Extending a lower bound as orbitals are added: 6 electrons in 6 orbitals of the cation CC1C[NH2+]1

The cation C₃H₈N⁺ (SMILES CC1C[NH2+]1, with its heavy atoms numbered from the left). Bond lengths in Å: C2–C3, C3–N 1.47; C2–N 1.48; C3–H10 1.08. We keep 6 electrons in 6 localized RHF/6-31G orbitals, and freeze the other 26. Filled in the mean field: 1 = σ(C2–C3–N), 2 = σ(C3–H10), 3 = sp(C2) + p(N). Empty: 4 = σ*(C3–N), 5 = σ*(C2–N), 6 = σ*(C3–H10).

Let a_p and b_p remove an up and a down electron from orbital p, and E_pq = a_p†a_q + b_p†b_q. Then H = Σ h_pq E_pq + ½ Σ (pq|rs) (E_pq E_rs − δ_qr E_ps) is defined by these rounded integrals, with h_pq = h_qp and (pq|rs) = (qp|rs) = (rs|pq). Any others are set to zero. That can drop small repulsion integrals, apart from their mean field, which we add to h. With that and the rounding, this H is only a model of the active space. Energies are in millihartree.
h11 = −3696, h22 = −2918, h33 = −3054, h44 = −2601, h55 = −2238, h66 = −1984, h12 = −79, h13 = 18, h14 = 117, h15 = 242, h16 = −29, h23 = 96, h24 = −118, h26 = −250, h34 = 8, h35 = 166, h36 = 26, h45 = −51, h46 = −73, h56 = 11
(11|11) = 699, (11|22) = 361, (11|33) = 567, (11|44) = 595, (11|55) = 545, (11|66) = 354, (22|22) = 703, (22|33) = 291, (22|44) = 453, (22|55) = 271, (22|66) = 647, (33|33) = 592, (33|44) = 489, (33|55) = 526, (33|66) = 285, (44|44) = 636, (44|55) = 423, (44|66) = 443, (55|55) = 638, (55|66) = 266, (66|66) = 650
(12|12) = 10, (13|13) = 91, (14|14) = 117, (15|15) = 79, (24|24) = 30, (26|26) = 159, (34|34) = 61, (35|35) = 95, (45|45) = 15, (46|46) = 25
(11|14) = −80, (11|15) = −86, (11|23) = −15, (11|24) = 33, (11|26) = 77, (11|34) = 10, (11|35) = −36, (11|45) = 32, (11|46) = 11, (22|12) = 13, (22|13) = −49, (22|14) = 79, (22|15) = −13, (22|16) = 15, (22|34) = −60, (22|36) = −18, (33|13) = 26, (33|14) = −90, (33|15) = −60, (33|23) = −10, (33|24) = 26, (33|26) = 48, (33|34) = 57, (33|35) = −75, (33|36) = 11, (33|46) = 12, (44|13) = −69, (44|15) = −75, (44|23) = −12, (44|24) = 23, (44|26) = 111, (44|34) = −14, (44|35) = −42, (44|45) = 11, (55|13) = 87, (55|14) = −81, (55|24) = 16, (55|26) = 43, (55|34) = 20, (55|35) = 20, (55|36) = 10, (55|45) = 10, (66|13) = −46, (66|14) = 76, (66|15) = −13, (66|16) = 11, (66|26) = −21, (66|34) = −58, (66|36) = −17
(12|24) = 15, (12|46) = 12, (13|14) = −25, (13|15) = 19, (13|26) = −16, (13|35) = 11, (14|15) = 40, (14|26) = 31, (14|34) = −64, (14|35) = 38, (14|45) = −24, (15|34) = −16, (15|35) = 69, (15|45) = −22, (16|24) = 12, (16|46) = 13, (23|24) = −11, (24|46) = 23, (26|34) = −22, (34|35) = −38

We have numbered the empty orbitals roughly in order of falling occupation, from a preliminary diagonalization of the whole active space. We begin with orbitals 1 to 5, dropping every term of H that has another, and then bring back orbital 6. H, E₀, the operators and the sums over orbitals always refer to the orbitals kept so far.

E₀ is the lowest energy of this finite-basis H for 6 electrons with total spin 0. ⟨H⟩ is linear in the moments γ_pq = ⟨E_pq⟩ and Γ(pq|rs) = ⟨E_pq E_rs⟩ − δ_qr γ_ps, the spin-free one- and two-electron reduced density matrices (RDMs). As H is real, we can take the state to be real, with γ_pq = γ_qp and Γ(pq|rs) = Γ(rs|pq) = Γ(qp|sr). Minimizing ⟨H⟩ over all values of the moments that meet a chosen set of necessary conditions is a semidefinite program, and gives a lower bound (the variational 2-RDM method, or bootstrap).

Our operators are the excitations E_pq, the triplet excitations M_pq = √6 b_p†a_q, the singlet pairs S_pq = b_q a_p + b_p a_q, the triplet pairs T_pq = √6 a_q a_p, the hole pairs S† and T†, and c_p = √2 a_p and c†. The square roots only clear fractions. Averaging a state over all directions of its spin leaves γ and Γ unchanged, so we always do so, for trial states too. Then γ and Γ determine the averages of our operators' products. Normal ordering gives
⟨E_pq†E_rs⟩ = δ_pr γ_qs + Γ(qp|rs)
⟨M_pq†M_rs⟩ = 3δ_pr γ_qs − Γ(qp|rs) − 2Γ(qs|rp)

The N-representability conditions that we impose are:
- Sum rules, two for the number of electrons and one for the total spin: Σ γ_pp = 6, Σ_r Γ(pq|rr) = 5γ_pq and Σ_r Γ(pr|rq) = −γ_pq.
- Box bounds: 0 ≤ γ_pp ≤ 2, 0 ≤ Γ(pp|qq) ≤ 4, and any other γ is within ±1 and Γ within ±2.
- ⟨A†A⟩ ≥ 0 for each single operator A above.
- The square O†O has ⟨O†O⟩ ≥ 0 for every real combination O of the operators in a chosen basis, so that their moment matrix ⟨A†B⟩ is positive semidefinite. It has a block for each type of operator, and the constant 1 counts as type E. Complete blocks give the P (S, T), Q (S†, T†) and G (E, M) conditions.

This H is small enough to diagonalize, so we do that first. To make a trial state, we take the main kets of the exact lowest state, and optimize and round their amplitudes. This trial state, which we don't normalize, gives an upper bound. In its kets, pq creates the singlet pair a_p†b_q† + a_q†b_p†, and pp creates a_p†b_p†.
ψ = 500|11 22 33⟩ − 30|11 22 55⟩ − 27|22 33 44⟩ − 21|11 22 44⟩ − 20|13 22 44⟩ + 18|13 22 55⟩ − 16|22 33 55⟩ + 12|11 22 45⟩ − 9|22 33 45⟩ − 8|14 22 35⟩ − 7|11 33 44⟩ + 6|11 22 35⟩ − 5|11 22 34⟩ + 5|22 44 55⟩ − 2|12 33 44⟩ + 2|14 22 55⟩ + 2|15 22 34⟩
Its energy is U ≈ −12702.140, and its correlation energy, counted from its first ket, is 34. The orbitals hold 1.98, 2.00, 1.98, 0.02 and 0.02 electrons. By the gap we mean U minus the lower bound, and by a gain or loss a rise or fall of the lower bound. We also solve with complete blocks beforehand, and use that bound and E₀ to judge our progress and decide when to stop.

We start with these operators in the basis:
Complete blocks: T†
The bound is then −20632.

At each step we look for single operators or small groups that would rule out the current minimizer, and shortlist them, mainly by cheap estimates that use ψ. We try each candidate by solving again, and keep the one that raises the bound most per operator. Those that we show or work through are picked afterwards: the winner, and a sample that favours large gains and violations. Choices are made before rounding, and ties or very near ties are broken arbitrarily. Gains, losses and computed bounds follow from the rounded gaps, so a very small gain or loss shows as zero. Moments, matrix entries, weights and other diagnostics are each rounded from unrounded values, so they can disagree in the last digits, or show as zero when small. Numbers are computed in floating point unless they are called proved. Proved bounds are rounded outwards, and the windows between them come from the printed numbers, as do percentages. By the minimizer we mean the optimal moments, taken near their analytic centre if they aren't unique.

The dual solution is a certificate: it writes ⟨H⟩ as the bound plus nonnegative terms, such as weighted squares. A term's slack is its value in ψ, so the slacks add up to the gap and show where the bound, or ψ, falls short. In a tight certificate, an operator's square can therefore have a large weight only if the operator nearly annihilates ψ. A certificate's split into squares isn't unique, so squares that we quote in different places can come from different splits.

Step 1. The gap is 7930. We try 22 candidates, and show 6.
Terms with most slack, taking at most one from each block: 312(2 + Γ(13|55)) has 620; 266(2 − Γ(14|43)) has 535.
The off-diagonal moments that lower the minimizer's energy most, relative to ψ, are Γ(14|33) = 2.00 (0.00 in ψ; coefficient −180 in ⟨H⟩, counting every term with this moment), Γ(13|55) = −2 (−0.01 in ψ; coefficient 174 in ⟨H⟩) and Γ(11|15) = 2 (0.00 in ψ; coefficient −172 in ⟨H⟩).
Gains from some candidates: M13 and M55 → 624; M14 and M22 → 696; M21 and M24 → 696; M22, M24 and M34 → 328; M31 and M55 → 623; S12† and S24† → 696.
A larger group can help where its members can't. So when progress is slow, we may also add many of a block's operators at once, and repeatedly drop those that the certificate needs least. Of the groups along the way that are small enough for one step (never over 14) and keep over 15% of the gain that the pruning starts with, we take the one that gains most per operator. Blocks that are hardly violated or lack fewer than four operators are left out. A dash means that the operators added gain too little to be worth pruning, or that pruning left no such group.
block | lowest eigenvalue if complete | missing operators | gain from all | group left by pruning | its gain | per operator
E | −16 | 26 | 7897 | 1, E11, E13, E14, E15, E33, E34, E41, E53, E54, E55 | 5743 | 522
M | −35 | 25 | 7870 | M11, M13, M14, M15, M33, M34, M41, M45, M53, M55 | 5530 | 553
S | −18 | 15 | 7415 | S11, S12, S13, S14, S15, S23, S24, S33, S34, S35, S44, S45, S55 | 7057 | 543
S† | −18 | 15 | 7819 | S11†, S13†, S14†, S15†, S33†, S34†, S35†, S44†, S45†, S55† | 7013 | 701
We keep S11†, S13†, S14†, S15†, S33†, S34†, S35†, S44†, S45† and S55†.

In tables, O combines the new operators, and perhaps some already in the basis, so that its square has a negative average at the minimizer.

Steps 2 to 12, showing only what we keep:
step | gap | add | O | ⟨O†O⟩ | in ψ | gain
2 | 917 | S22† | S11† + S22† | −8.0 | 0.03 | 183
3 | 734 | S24† | S22† − S24† | −8.3 | <0.01 | 113
4 | 621 | S12† | S12† + S22† | −8.0 | <0.01 | 280
5 | 341 | S23† | S23† − S33† | −8.0 | 0.03 | 204
6 | 137.3 | S25† | S24† − S25† | −5.2 | <0.01 | 26.1
7 | 111.2 | M45, M54 | M45 − M54 | −11 | 0.1 | 23.8
8 | 87.4 | M15 | M45 + 0.8 M15 | −0.42 | 0.061 | 9.2
9 | 78.2 | M14 | M54 + 0.9 M14 | −0.47 | 0.075 | 8.2
10 | 70.0 | M35, M55 | M55 − 0.8 M35 | −0.44 | 0.023 | 12.0
11 | 58.0 | E14, E15, E43, E53 | E14 + 0.8 E15 + 0.3 E53 − 0.2 E43 | −0.23 | 0.16 | 23.5
12 | 34.5 | E41 | E14 + 0.1 E41 + 0.1 E53 | −0.020 | 0.016 | 7.7

With 26 operators added, the gap is 26.79. We stop here to keep the program small. We try removing each operator in turn, and drop T45†, which adds little. The gap is then 27.16.

The sum-of-squares certificate for the conditions that we chose, rounded to rational numbers and verified in exact arithmetic, proves E₀ ≥ −12729.30.

With the trial state, we have proved −12729.30 ≤ E₀ ≤ −12702.13, a window of 27.17, or 80% of ψ's correlation energy. Our earlier diagonalization gave E₀ ≈ −12702.28, so the lower bound is off by 27.02 and the upper by 0.15.

Now bring back orbital 6, σ*(C3–H10). That can lower E₀, so the last lower bound need not hold.

As before, we first diagonalize H, solve with complete blocks, and make a trial state:
ψ = 200|11 22 33⟩ − 17|11 33 66⟩ − 12|11 22 55⟩ − 11|22 33 44⟩ − 8|11 22 44⟩ − 8|13 22 44⟩ + 7|13 22 55⟩ − 6|22 33 55⟩ + 5|11 22 45⟩ − 3|11 33 44⟩ − 3|14 22 35⟩ − 3|22 33 45⟩ − 2|11 22 34⟩ + 2|11 22 35⟩ + 2|11 26 34⟩ + 2|12 33 46⟩ + 2|22 44 55⟩ + |11 55 66⟩ + |13 44 66⟩ − |13 55 66⟩ + |14 22 55⟩ − |14 26 33⟩ + |15 22 34⟩ + |33 44 66⟩
Its energy is U ≈ −12717.630, and its correlation energy, counted from its first ket, is 50. The orbitals hold 1.98, 1.98, 1.98, 0.02, 0.02 and 0.02 electrons.

With the basis that we have, the bound is −16388.

No operator in the basis acts on the new orbital yet. So for as long as box bounds account for over 30% of the gap, we try whole classes of operators that do, and keep the class that gains most per operator if it closes at least a fifth of the gap. The gap is 3670.
Off the diagonal, the energy is lowered most by Γ(26|44) = −2 (0.00 in ψ; coefficient 222 in ⟨H⟩), γ26 = 0.80 (0.00 in ψ; coefficient −500 in ⟨H⟩), Γ(14|33) = 2 (0.00 in ψ; coefficient −180 in ⟨H⟩) and Γ(11|26) = −2 (0.00 in ψ; coefficient 154 in ⟨H⟩).
add | gain
E16, E26, E36, E46, E56 | 413
E16, E26, E36, E46, E56, E61, E62, E63, E64, E65, E66 | 1640
E61, E62, E63, E64, E65 | 326
M16, M26, M36, M46, M56 | 534
M16, M26, M36, M46, M56, M61, M62, M63, M64, M65, M66 | 1596
M61, M62, M63, M64, M65 | 459
S16, S26, S36, S46, S56, S66 | 647
S16†, S26†, S36†, S46†, S56†, S66† | 1978
T16, T26, T36, T46, T56 | 391
T16†, T26†, T36†, T46†, T56† | 639
We keep S16†, S26†, S36†, S46†, S56† and S66†.

The gap is 1692.
Slack in each block or other part of the certificate, leaving out any that rounds to zero: box bounds 1322, single operators 11, E 35, M 10, S† 305, T† 9.
Off the diagonal, the energy is lowered most by Γ(26|44) = −2 (0.00 in ψ; coefficient 222 in ⟨H⟩), Γ(11|26) = −1.94 (0.00 in ψ; coefficient 154 in ⟨H⟩), Γ(14|66) = −1.67 (0.00 in ψ; coefficient 152 in ⟨H⟩) and Γ(34|66) = 1.95 (0.00 in ψ; coefficient −116 in ⟨H⟩).
add | gain
E16, E26, E36, E46, E56 | 595
E16, E26, E36, E46, E56, E61, E62, E63, E64, E65, E66 | 842
E61, E62, E63, E64, E65 | 423
M16, M26, M36, M46, M56 | 362
M16, M26, M36, M46, M56, M61, M62, M63, M64, M65, M66 | 601
M61, M62, M63, M64, M65 | 232
S16, S26, S36, S46, S56, S66 | 63
T16, T26, T36, T46, T56 | 424
T16†, T26†, T36†, T46†, T56† | 1157
We keep T16†, T26†, T36†, T46† and T56†.

Step 1. The gap is 535. We try 30 candidates.
Slack by part: box bounds 27, single operators 6, E 25, M 8, S† 286, T† 183.
Terms with most slack: the square of T36† − 0.66 T46† + 0.56 T24† − 0.49 T16† + … with weight 39 has 127; the square of S46† + 0.97 S24† + 0.92 S22† + 0.9 S66† + … with weight 16 has 104; 13(2 − Γ(35|54)) has 25.
Off the diagonal, the energy is lowered most by Γ(26|44) = −1.06 (0.00 in ψ; coefficient 222 in ⟨H⟩), Γ(34|66) = 1.47 (0.00 in ψ; coefficient −116 in ⟨H⟩), γ35 = −0.48 (0.02 in ψ; coefficient 332 in ⟨H⟩) and Γ(35|44) = 1.84 (0.00 in ψ; coefficient −84 in ⟨H⟩).
As a check, we then solve for each operator not yet in block E, with these gains: the constant → 8; E11 → 7; E12 → 3; E13 → 6; E16 → 13; E21 → 1; E22 → 10; E23 → 5; E24 → 0; E25 → 0; E26 → 4; E31 → 1; E32 → 3; E33 → 1; E34 → 0; E35 → 3; E36 → 2; E42 → 1; E44 → 48; E45 → 36; E46 → 14; E51 → 5; E52 → 1; E54 → 54; E55 → 63; E56 → 1; E61 → 0; E62 → 1; E63 → 9; E64 → 1; E65 → 0; E66 → 161.
The best of these is also the best of our candidates. We keep E66, which counts the electrons in σ*(C3–H10).

Step 2. The gap is 374. We try 29 candidates, and show 8.
Terms with most slack: the square of S22† + 0.88 S24† + 0.87 S66† − 0.86 S26† + … with weight 21 has 97; the square of E66 + 0.85 E14 − 0.4 E43 + 0.32 E15 + … with weight 121 has 53; the square of T24† − 0.65 T23† − 0.62 T12† + 0.49 T36† + … with weight 33 has 43.
Off the diagonal, the energy is lowered most by Γ(26|44) = −1.10 (0.00 in ψ; coefficient 222 in ⟨H⟩), γ46 = 0.80 (0.00 in ψ; coefficient −146 in ⟨H⟩) and γ24 = 0.43 (0.00 in ψ; coefficient −236 in ⟨H⟩).
add | O | ⟨O†O⟩ | in ψ | gain
E34 | E34 − 0.8 E66 | −0.69 | 0.029 | 43
E44, E46 | E44 − E46 | −2.8 | 0.05 | 35
E45 | E45 + 0.4 E43 | −0.26 | 0.35 | 6
E54 | E54 − 0.5 E53 | −0.58 | 0.53 | 13
M52 | M54 − 0.5 M52 | −1.3 | 1.5 | 13
M56 | M54 − M56 | −8.8 | 0.10 | 29
T24, T26 | T24 − T26 | −5.2 | 0.06 | 24
T45† | T25† + 0.9 T45† − 0.8 T46† | −6.7 | 8.6 | 47
We keep T45†, which puts a triplet pair into σ*(C3–N) and σ*(C2–N).

Step 3. The gap is 327. We try 29 candidates, and show 12.
Slack by part: box bounds 1, single operators 5, E 21, M 4, S† 204, T† 92.
(a) The minimizer has Γ(34|66) = 0.40 (0.00 in ψ; coefficient −116 in ⟨H⟩), γ44 = 0.07, γ66 = 0.15, Γ(34|43) = −0.03 and Γ(66|66) = 0. For O = E34 − 0.9 E66,
⟨O†O⟩ = [γ44 + Γ(34|43)] + 0.81[γ66 + Γ(66|66)] − 1.8Γ(34|66) = 0.04 + 0.12 − 0.72 = −0.56, against 0.034 in ψ.
Adding E34 gains 33.
(b) The minimizer has Γ(46|55) = −1.34 (0.00 in ψ; coefficient 0 in ⟨H⟩), Γ(46|46) = −1.50 (0.00 in ψ; coefficient 25 in ⟨H⟩), γ55 = 0.15, Γ(46|64) = −0.01 and Γ(55|55) = 0. For O = E46 + E64 + 0.9 E55,
⟨O†O⟩ = [γ66 + Γ(46|64)] + [γ44 + Γ(46|64)] + 0.81[γ55 + Γ(55|55)] + 2Γ(46|46) + 3.6Γ(46|55) = 0.14 + 0.06 + 0.12 − 3.00 − 4.82 = −7.50, against 0.07 in ψ.
Adding E46, E55 and E64 gains 77, and separately they gain 7, 23 and 17.
(c) The minimizer has γ46 = 0.70 (0.00 in ψ; coefficient −146 in ⟨H⟩), Γ(44|55) = 0.07, Γ(45|54) = −0.07, Γ(45|56) = 0.65, Γ(55|66) = 0.17 and Γ(56|65) = 0.10. For O = M54 − M56,
⟨O†O⟩ = [3γ44 − 2Γ(44|55) − Γ(45|54)] + [3γ66 − 2Γ(55|66) − Γ(56|65)] − 2[3γ46 − Γ(45|56) − 2Γ(46|55)] = 0.14 + 0.01 − 8.26 = −8.11, against 0.10 in ψ.
Adding M56 gains 20.
Gains from other candidates: E45 → 8; E56 → 1; E64 → 17; M25 → 11; M34 → 9; M46 → 4; M65 → 19; S44 and S66 → 24; T24 and T26 → 24.
We keep E34, which moves an electron from σ*(C3–N) to sp(C2) + p(N). Since E34 takes an electron from the nearly empty σ*(C3–N), it nearly annihilates ψ, and its square averages to only 0.010 there. The new certificate has E34 in the square of E14 + 0.55 E66 − 0.55 E34 + 0.34 E15 + …, with weight 150, and its cross terms with E34 supply −91 of the coefficient −116 of Γ(34|66) in ⟨H⟩.

Step 4. The gap is 293.6. We try 30 candidates, and show 9.
add | O | ⟨O†O⟩ | in ψ | gain
E22, E46, E64 | E46 + E64 − 0.5 E22 | −5.1 | 1.0 | 56.0
E56 | E56 + 0.9 E66 + 0.7 E34 | −0.75 | 0.044 | 1.9
E65 | E65 + E66 | −1.5 | 0.05 | 5.4
M46, M56, M64, M65 | M46 − M64 − 0.5 M65 + 0.4 M56 | −12 | 0.1 | 90.2
M56 | M54 − M56 | −8.8 | 0.10 | 20.4
M64 | M54 + M64 | −1.3 | 0.11 | 5.3
M65 | M54 + M65 | −4.0 | 0.10 | 20.4
S44, S66 | S44 + S66 | −6.0 | 0.07 | 25.4
T24, T26 | T24 − T26 | −4.7 | 0.06 | 29.0
We keep M46, M56, M64 and M65. Since M64 takes an electron from the nearly empty σ*(C3–N), it nearly annihilates ψ, and its square averages to only 0.058 there. The new certificate has M64 in the square of M64 + 0.58 M14 + 0.44 M65 − 0.43 M46 + …, with weight 8.3, and its cross terms with M64 supply 21 of the coefficient 25 of Γ(46|46) in ⟨H⟩.

Step 5. The gap is 203.4. We try 30 candidates, and show 9.
Slack by part: box bounds 1, single operators 2, E 18, M 7, S† 116, T† 59.
Terms with most slack: the square of S26† − 0.73 S22† − 0.56 S24† − 0.31 S66† + … with weight 100 has 36; the square of T24† − 0.63 T23† − 0.6 T12† − 0.29 T46† + … with weight 54 has 30.
(a) The minimizer has Γ(35|66) = −0.55 (0.00 in ψ; coefficient 0 in ⟨H⟩), Γ(24|66) = 0.42 (0.00 in ψ; coefficient 0 in ⟨H⟩), γ22 = 1.81, γ33 = 1.85, γ66 = 0.167, Γ(24|42) = 0.02, Γ(24|53) = 0.04, Γ(35|53) = 0.01 and Γ(66|66) = 0. For O = E66 + 0.3 E53 − 0.2 E42,
⟨O†O⟩ = [γ66 + Γ(66|66)] + 0.09[γ33 + Γ(35|53)] + 0.04[γ22 + Γ(24|42)] + 0.6Γ(35|66) − 0.4Γ(24|66) − 0.12Γ(24|53) = 0.167 + 0.167 + 0.073 − 0.330 − 0.168 − 0.005 = −0.096, against 0.29 in ψ.
Adding E42 gains 6.4.
(b) The minimizer has Γ(26|44) = −1.03 (0.00 in ψ; coefficient 222 in ⟨H⟩), γ44 = 0.08, Γ(22|44) = 0.10, Γ(24|46) = 0.36, Γ(44|66) = 0.04 and Γ(46|64) = 0.04. For O = M24 − M64,
⟨O†O⟩ = [3γ44 − 2Γ(22|44) − Γ(24|42)] + [3γ44 − 2Γ(44|66) − Γ(46|64)] + 2[Γ(24|46) + 2Γ(26|44)] = 0.02 + 0.12 − 3.40 = −3.26, against 0.06 in ψ.
Adding M24 gains 44.1.
Gains from other candidates: E24 → 5.4; E26 and E44 → 66.8; E26, E44 and E62 → 79.3; E36 → 8.2; M25 → 16.7; S24 and S46 → 28.6; T24 and T46 → 23.8.
We keep M24, which moves an electron from σ*(C3–N) to σ(C3–H10) and flips its spin.

Steps 6 to 22, showing only what we keep:
step | gap | add | O | ⟨O†O⟩ | in ψ | gain
6 | 159.3 | E35 | E35 + E66 | −0.75 | 0.044 | 20.6
7 | 138.7 | E55 | E55 + 0.8 E34 − 0.7 E66 | −0.30 | 0.054 | 14.8
8 | 123.9 | M26 | M26 + M46 | −1.1 | 0.09 | 15.3
9 | 108.6 | E26, E62 | E26 − 0.9 E34 − 0.4 E43 + 0.4 E62 | −0.69 | 0.42 | 27.4
10 | 81.2 | E44 | E35 − E44 + 0.9 E55 | −0.43 | 0.068 | 12.8
11 | 68.4 | E36 | E36 − 0.8 E66 | −0.26 | 0.019 | 6.6
12 | 61.8 | E51 | E15 − 0.5 E34 + 0.1 E41 − 0.1 E43 + 0.1 E51 + 0.1 E53 | −0.023 | 0.028 | 5.5
13 | 56.3 | E31 | E55 − E66 + 0.7 E31 | −0.051 | 0.055 | 4.7
14 | 51.6 | M66 | M64 − M66 | −1.8 | 0.06 | 5.3
15 | 46.3 | E33 | E14 + 0.1 E41 − 0.07 E43 + 0.05 E53 − 0.04 E33 + 0.04 E62 | −0.0062 | 0.014 | 2.9
16 | 43.4 | E22 | E55 − E66 − 0.7 E22 + 0.7 E33 | −0.20 | 0.018 | 15.4
17 | 28.01 | 1 | E66 + 0.7 E22 − 1.4 | −0.019 | 0.0031 | 4.44
18 | 23.57 | M62 | M26 + 0.6 M14 + 0.5 M55 − 0.1 M62 | −0.056 | 0.018 | 1.91
19 | 21.66 | M41 | M14 + 0.5 M45 − 0.1 M41 | −0.028 | 0.033 | 1.99
20 | 19.67 | M16 | M16 − M64 | −0.58 | 0.060 | 1.53
21 | 18.14 | E54 | E54 − 0.8 E14 + 0.1 E43 | −0.029 | 0.034 | 1.52
22 | 16.62 | E13 | E13 − E26 − E54 − 0.7 E31 − 0.1 E62 | −0.022 | 0.026 | 0.85

With 37 operators added, the gap is 15.77. We stop here to keep the program small. We try removing each operator in turn, and drop M15, M35, M65, S56†, T45†, T46† and T56†, which add little. The gap is then 16.21.

The sum-of-squares certificate for the conditions that we chose, rounded to rational numbers and verified in exact arithmetic, proves E₀ ≥ −12733.84. These are some of its main squares:
weight | operator | slack
288 | E14 − 0.5 E34 + 0.38 E66 − 0.59 + … | 1.0
248 | E26 − 0.48 E66 − 0.44 E22 + 1 + … | 0.6
211 | E35 + 0.51 E15 + 0.23 E55 − 0.14 E34 + … | 1.0
168 | S22† + 0.1 S66† − 0.07 S24† + 0.05 S12† + … | 0.8
168 | E66 + 0.88 E22 + 0.27 E44 − 2.01 + … | 0.5
The sum E22 + E66 counts the electrons in σ(C3–H10) and σ*(C3–H10) together, and that number fluctuates much less than its parts: its variance is 0.00088 in ψ, against 0.030 for E66 alone.
To see why S22† and S66† go together, note that S22†|11 33 66⟩ = S66†|11 22 33⟩. These kets have amplitudes −17 and 200 in ψ, so they cancel in S22† + 0.085 S66†. Its square averages to 0.0011 in ψ, against 0.030 for S22† alone.
The sum E22 + E66 counts the electrons in σ(C3–H10) and σ*(C3–H10) together, and that number fluctuates much less than its parts: its variance is 0.00088 in ψ, against 0.030 for E22 alone.

With the trial state, we have proved −12733.84 ≤ E₀ ≤ −12717.62, a window of 16.22, or 32% of ψ's correlation energy. Our earlier diagonalization gave E₀ ≈ −12718.28, so the lower bound is off by 15.56 and the upper by 0.66.

Here is a summary, with the gaps that complete blocks would leave, alone and with the T1 and T2 conditions (⟨O†O + OO†⟩ ≥ 0 for every cubic O):
orbitals | operators kept | gap | with P, Q and G | with T1 and T2 too
5 | 35 | 27.16 | 1.309 | 0.160
6 | 65 | 16.21 | 4.26 | 0.704